Ground-state energy in 9 dimensions of matter with the Riesz repulsion 1/r¹⁸

Identical classical particles lie in 9 dimensions at mean density 1, with the pair energy v(r) = 1/r¹⁸. Bound e₀, the infimum of the energy per particle e over all periodic configurations, with any cell and any number of particles in it.

Bounds are rounded outwards (lower ones down, upper ones up). Gaps come from the printed bounds.

The potential is a mixture of Gaussians, v = ∫ exp(−τr²) dμ with dμ = τ⁸ dτ/Γ(9). Each is positive and has a positive transform, so it contributes at least the larger of 0 and [(π/τ)^(9/2) − 1]/2. So split v at τ = π into the narrow part s = Γ(9, πr²)/(Γ(9) r¹⁸) and the wide part w, with ŵ(k) = ∫₀^π (π/τ)^(9/2) exp(−π²k²/τ) dμ. Poisson summation gives
e = b + ½ Σ n s(r) + ½ Σ m ŵ(k),
where n is the mean number of partners at distance r, m ≥ 0 is the Bragg intensity at |k| > 0 (1 for each reciprocal vector of a lattice), and transforms use exp(−2πik·x). Both sums are nonnegative, as in Onsager's argument, so e₀ ≥ b = [ŵ(0) − w(0)]/2 ≈ (0.16429 − 0.08215)/2, which rounds down to 0.04107.

The lowest six of 8 crystals, with both sums taken over all shells and their tails bounded:
crystal | first two r (n) | ½ Σ n s | first two k (m) | ½ Σ m ŵ | e, at most
D₉⁺ | 1.414 (144), 1.5 (256) | 0.1779 | 1.414 (144), 1.5 (256) | 0.0156 | 0.2346
A₉⁺² | 1.344 (90), 1.503 (252) | 0.25384 | 1.331 (90), 1.488 (90) | 0.01753 | 0.3125
A₉⁺⁵ | 1.331 (90), 1.488 (90) | 0.27643 | 1.344 (90), 1.503 (252) | 0.01742 | 0.3350
D₉ | 1.309 (144), 1.852 (2034) | 0.5123 | 1.08 (18), 1.527 (144) | 0.0266 | 0.5800
A₉ | 1.244 (90), 1.76 (1260) | 0.8354 | 1.078 (20), 1.438 (90) | 0.0297 | 0.9062
D₉* | 1.08 (18), 1.527 (144) | 2.2702 | 1.309 (144), 1.852 (2034) | 0.0244 | 2.3357

The sums can't both be small. For any radial Schwartz function g, Σ n g(r) − Σ m ĝ(k) = ĝ(0) − g(0), so g ≤ s and ĝ ≥ −ŵ give Cohn and Kumar's bound e₀ ≥ b + [ĝ(0) − g(0)]/2. One shell, the same in r and k, satisfies this identity for every cubic in x = πr² times e⁻ˣ if 8x² − 78x + 143 = 0 and n = m = eˣ/((4/9)x − 1). The larger root is x = 7.302, so r = 1.5246 and n = 660.6. A cubic can thus gain at most (660.6/2)(0.0003480 + 4.017×10⁻⁵), which rounds up to 0.129. With x = πr² and y = πk², the transform takes x, x², x³ times e⁻ˣ to 4.5 − y, 24.75 − 11y + y², 160.875 − 107.25y + 19.5y² − y³ times e⁻ʸ. So
g = (0.26 + 0.0327x + 0.0359x² − 0.00489x³) e⁻ˣ has
ĝ = (0.50899625 + 0.0968525y − 0.059455y² + 0.00489y³) e⁻ʸ.
Interval arithmetic proves both inequalities for this pair, which gains 0.124498125: e₀ ≥ 0.165.

Optimized polynomials, verified in the same way. Gaps are relative to the upper bound. The shells (uncertified) are the first with a weight over 0.001 in the relaxed optimum, the cheapest n, m ≥ 0 that obey Poisson's formula to that degree. No configuration need have them.
degree | r (n) | k (m) | lower bound | gap | seconds
3 | 1.525 (661) | 1.525 (661) | 0.1692 | 28% | 0.2
7 | 1.474 (437), 2.114 (7732) | 1.474 (437), 2.114 (7732) | 0.2091 | 11% | 0.2
11 | 1.464 (402), 2.053 (5143) | 1.464 (402), 2.053 (5143) | 0.2180 | 7.1% | 0.2
19 | 1.461 (391), 2.032 (4417) | 1.461 (391), 2.032 (4417) | 0.2208 | 5.9% | 0.3
31 | 1.46 (390), 2.03 (4348) | 1.46 (390), 2.03 (4348) | 0.2210 | 5.8% | 0.6
So 0.2210 ≤ e₀ ≤ 0.2346.

On the D₉⁺ crystal, the slack n (s − g)/2 or m (ŵ + ĝ)/2 of the last g is shared as 44.5% at r = 1.414, 23.6% at r = 1.5, 1.6% at r = 2, 15.7% at k = 1.414, 10.4% at k = 1.5, 1.3% at k = 2 and 2.9% farther out.

With the g of degree 31, Σ n (s − g) is at most twice the gap of 0.0136 in any configuration at least as good as the best crystal here. For r ≤ 1.15, s − g ≥ 0.06, so a particle averages at most 0.46 partners there, where an ideal gas has 12. For r ≤ 1.3, s − g ≥ 0.0031, so a particle averages at most 8.8 partners there, where an ideal gas has 35.